Borromean windows of ABCD and its parts, in soft-core wells

Particles move in the three-dimensional continuum at zero total momentum, with H = Σkᵢpᵢ² + gΣxᵢⱼ v(rᵢⱼ), p = −i∇ and v(r) = exp(−(r/0.5)²) − exp(−r²). Here k = ħ²/2m is 1/4 for A, 1/5 for B, 1 for C and 1 for D, and x is 1 for AB, 1.9 for AC, 1.9 for AD, 0 for BC, 2.1 for BD and 2.2 for CD. For ABC, ABD, ACD, BCD and ABCD, numbered as written, bound the critical g above which H has negative spectrum. Which can be bound while none of their parts is?

Bounds are rounded outwards (lower ones down, upper ones up), which can only narrow a proved window. The table's ratios come from the printed bounds, and are also rounded outwards.

Counting nodes at zero energy shows that p² + gv first binds at g₀ ∈ [3.3324, 3.3325]. So a pair binds at g₀(kᵢ + kⱼ)/x, which is in [1.499, 1.500] for AB, [2.192, 2.193] for AC, [2.192, 2.193] for AD, [1.904, 1.905] for BD and [3.029, 3.030] for CD.
If the kinetic energy T is at least Σaᵢⱼpᵢⱼ², with each pᵢⱼ conjugate to rᵢⱼ, then H ≥ 0 for g ≤ g₀ min(a/x). The naive shares (kᵢ + kⱼ)/(number of bodies − 1) drop each pair's overall motion, and Hall and Post's (kᵢ + kⱼ)(mᵢ + mⱼ)/Σm do not. Better still, take a simplex with squared edges Dᵢⱼ, put (Dⱼₗ − Dᵢₗ)/2Dᵢⱼ of each spectator's pₗ into pᵢⱼ, match T whenever pᵢ = −pⱼ and the rest vanish, and tune D until a is nearly proportional to x. Shares and their equations are exact rationals, used unrounded, and decimals of a/x are rounded down. In the other direction, a trial state has negative energy above g = ⟨T⟩/⟨−Σxv⟩.

ABC. For AB and AC, the naive a/x = (9/40, 0.3289) gives 0.749, and Hall and Post's (0.4050, 0.3289) gives 1.096. Better, C's motion relative to AB has the kinetic coefficient 10/9, which its own pairs can share, and that holds them unbound up to g₀ × (10/9)/1.9 ≥ 1.948. So AB's bound, 1.499, applies to ABC too.

ABD. For AB, AD and BD, the naive a/x = (9/40, 0.3289, 2/7) gives 0.749, and Hall and Post's (0.4050, 0.3289, 12/35) gives 1.096. Edges D₁₂ = 28, D₁₃ = 58 and D₂₃ = 55 give p₁₂ = (p₁ − p₂)/2 − (3/56)p₃, p₁₃ = (p₁ − p₃)/2 + (27/116)p₂ and p₂₃ = (p₂ − p₃)/2 + (3/11)p₁. Matching needs
a₁₂ + 0.0714 a₁₃ + 0.0517 a₂₃ ≈ 0.45
0.3064 a₁₂ + a₁₃ + 0.5971 a₂₃ ≈ 1.25
0.1993 a₁₂ + 0.5369 a₁₃ + a₂₃ ≈ 1.2
so T ≈ 0.3618 p₁₂² + 0.6854 p₁₃² + 0.7599 p₂₃². Now a/x ≥ (0.3618, 0.3607, 0.3618), and nothing binds up to 1.201. A Gaussian with ⟨r²⟩ ≈ (2.61, 4.45, 4.17) has ⟨T⟩ ≤ 1.073 and ⟨Σxv⟩ ≤ −0.6113, so its energy is negative from g = 1.756.

ACD. For AC, AD and CD, the naive a/x = (0.3289, 0.3289, 5/11) gives 1.096, and Hall and Post's (0.5482, 0.5482, 10/33) gives only 1.009. Edges D₁₂ = 16, D₁₃ = 16 and D₂₃ = 23 give p₁₂ = (p₁ − p₂)/2 + (7/32)p₃, p₁₃ = (p₁ − p₃)/2 + (7/32)p₂ and p₂₃ = (p₂ − p₃)/2. Matching needs
a₁₂ + (81/1024) a₁₃ + (1/4) a₂₃ = 5/4
(81/1024) a₁₂ + a₁₃ + (1/4) a₂₃ = 5/4
(529/1024) a₁₂ + (529/1024) a₁₃ + a₂₃ = 2
so T = (1536/1681) p₁₂² + (1536/1681) p₁₃² + (1775/1681) p₂₃². Now a/x ≥ (0.4809, 0.4809, 0.4799), and nothing binds up to 1.599. A Gaussian with ⟨r²⟩ ≈ (3.35, 3.35, 4.68) has ⟨T⟩ ≤ 1.735 and ⟨Σxv⟩ ≤ −0.7501, so its energy is negative from g = 2.314.

BCD. For BD and CD, the naive a/x = (2/7, 5/11) gives 0.952, and Hall and Post's (24/49, 0.2597) gives only 0.865. Edges D₁₂ = 445, D₁₃ = 26 and D₂₃ = 460 give p₁₂ = (p₁ − p₂)/2 + (217/445)p₃, p₁₃ = (p₁ − p₃)/2 + (15/52)p₂ and p₂₃ = (p₂ − p₃)/2 − (419/920)p₁. Matching needs
a₁₂ + 0.0447 a₁₃ + 0.9129 a₂₃ ≈ 1.2
0.00015 a₁₂ + a₁₃ + 0.0020 a₂₃ ≈ 1.2
0.9754 a₁₂ + 0.6217 a₁₃ + a₂₃ ≈ 2
so T ≈ 0.002602 p₁₂² + 1.198 p₁₃² + 1.253 p₂₃². Now a/x ≥ (0.5702, 0.5695), and nothing binds up to 1.897.

ABCD. For AB, AC, AD, BD and CD, the naive a/x = (3/20, 0.2192, 0.2192, 4/21, 10/33) gives 0.499, and Hall and Post's (0.3681, 0.2990, 0.2990, 0.3116, 0.1652) gives 0.550. Edges D₁₂ = 74, D₁₃ = 380, D₁₄ = 147, D₂₃ = 387, D₂₄ = 140 and D₃₄ = 442 give p₁₂ = (p₁ − p₂)/2 + (7/148)p₃ − (7/148)p₄, p₁₃ = (p₁ − p₃)/2 + (313/760)p₂ + (59/152)p₄, p₁₄ = (p₁ − p₄)/2 + (11/49)p₂ + (31/147)p₃, p₂₃ = (p₂ − p₃)/2 + (17/43)p₁ + (151/387)p₄, p₂₄ = (p₂ − p₄)/2 + (73/280)p₁ + (11/56)p₃ and p₃₄ = (p₃ − p₄)/2 − (233/884)p₁ − (19/68)p₂. Matching needs
a₁₂ + 0.0078 a₁₃ + 0.0759 a₁₄ + 0.0110 a₂₃ + 0.0573 a₂₄ + 0.00025 a₃₄ ≈ 0.45
0.2049 a₁₂ + a₁₃ + 0.0836 a₁₄ + 0.8016 a₂₃ + 0.0041 a₂₄ + 0.5830 a₃₄ ≈ 1.25
0.2995 a₁₂ + 0.0125 a₁₃ + a₁₄ + (2.7×10⁻⁵) a₂₃ + 0.5787 a₂₄ + 0.0559 a₃₄ ≈ 1.25
0.2995 a₁₂ + 0.8315 a₁₃ + 0.00019 a₁₄ + a₂₃ + 0.0922 a₂₄ + 0.6075 a₃₄ ≈ 1.2
0.2049 a₁₂ + 0.00056 a₁₃ + 0.5249 a₁₄ + 0.0121 a₂₃ + a₂₄ + 0.0487 a₃₄ ≈ 1.2
0.0089 a₁₂ + 0.7888 a₁₃ + 0.5054 a₁₄ + 0.7924 a₂₃ + 0.4850 a₂₄ + a₃₄ ≈ 2
so T ≈ 0.3518 p₁₂² + 0.6665 p₁₃² + 0.6640 p₁₄² + 0.001221 p₂₃² + 0.7413 p₂₄² + 0.7751 p₃₄². Now a/x ≥ (0.3517, 0.3507, 0.3494, 0.3529, 0.3523), and nothing binds up to 1.164. A Gaussian with ⟨r²⟩ ≈ (2.28, 5.57, 3.55, 6.13, 3.46, 6.91) has ⟨T⟩ ≤ 1.797 and ⟨Σxv⟩ ≤ −1.029, so its energy is negative from g = 1.747.

Sums of correlated Gaussians (their number and time in brackets) give upper bounds. A cluster also has negative spectrum once any part of it does, which gives the better upper bound 1.500 for ABC (from AB), 1.905 for BCD (from BD) and 1.428 for ABCD (from ABD). The last column is the critical g relative to the g at which one of the cluster's pairs first binds, so it is at most 1.
cluster | critical g ≥ | ≤, small basis | ≤, large basis | ratio
ABC | 1.499 | 1.510 (8, 0.1 s) | 1.505 (32, 0.6 s) | [0.999, 1.000]
ABD | 1.201 | 1.443 (8, 0.1 s) | 1.428 (32, 0.4 s) | [0.800, 0.953]
ACD | 1.599 | 1.922 (8, 0.1 s) | 1.899 (32, 0.5 s) | [0.729, 0.867]
BCD | 1.897 | 1.914 (8, 0.1 s) | 1.907 (32, 0.8 s) | [0.995, 1.000]
ABCD | 1.164 | 1.457 (10, 0.2 s) | 1.429 (48, 1.5 s) | [0.776, 0.953]
ABC has exactly the critical g of AB, and so no window. ABD is bound with no bound part for 1.428 < g ≤ 1.499. ACD is bound with no bound part for 1.899 < g ≤ 2.192. For BCD no window below the pair's 1.904 is proved. ABCD has negative spectrum before any pair does, but ABD is only excluded up to 1.201, so which of them binds first is undecided.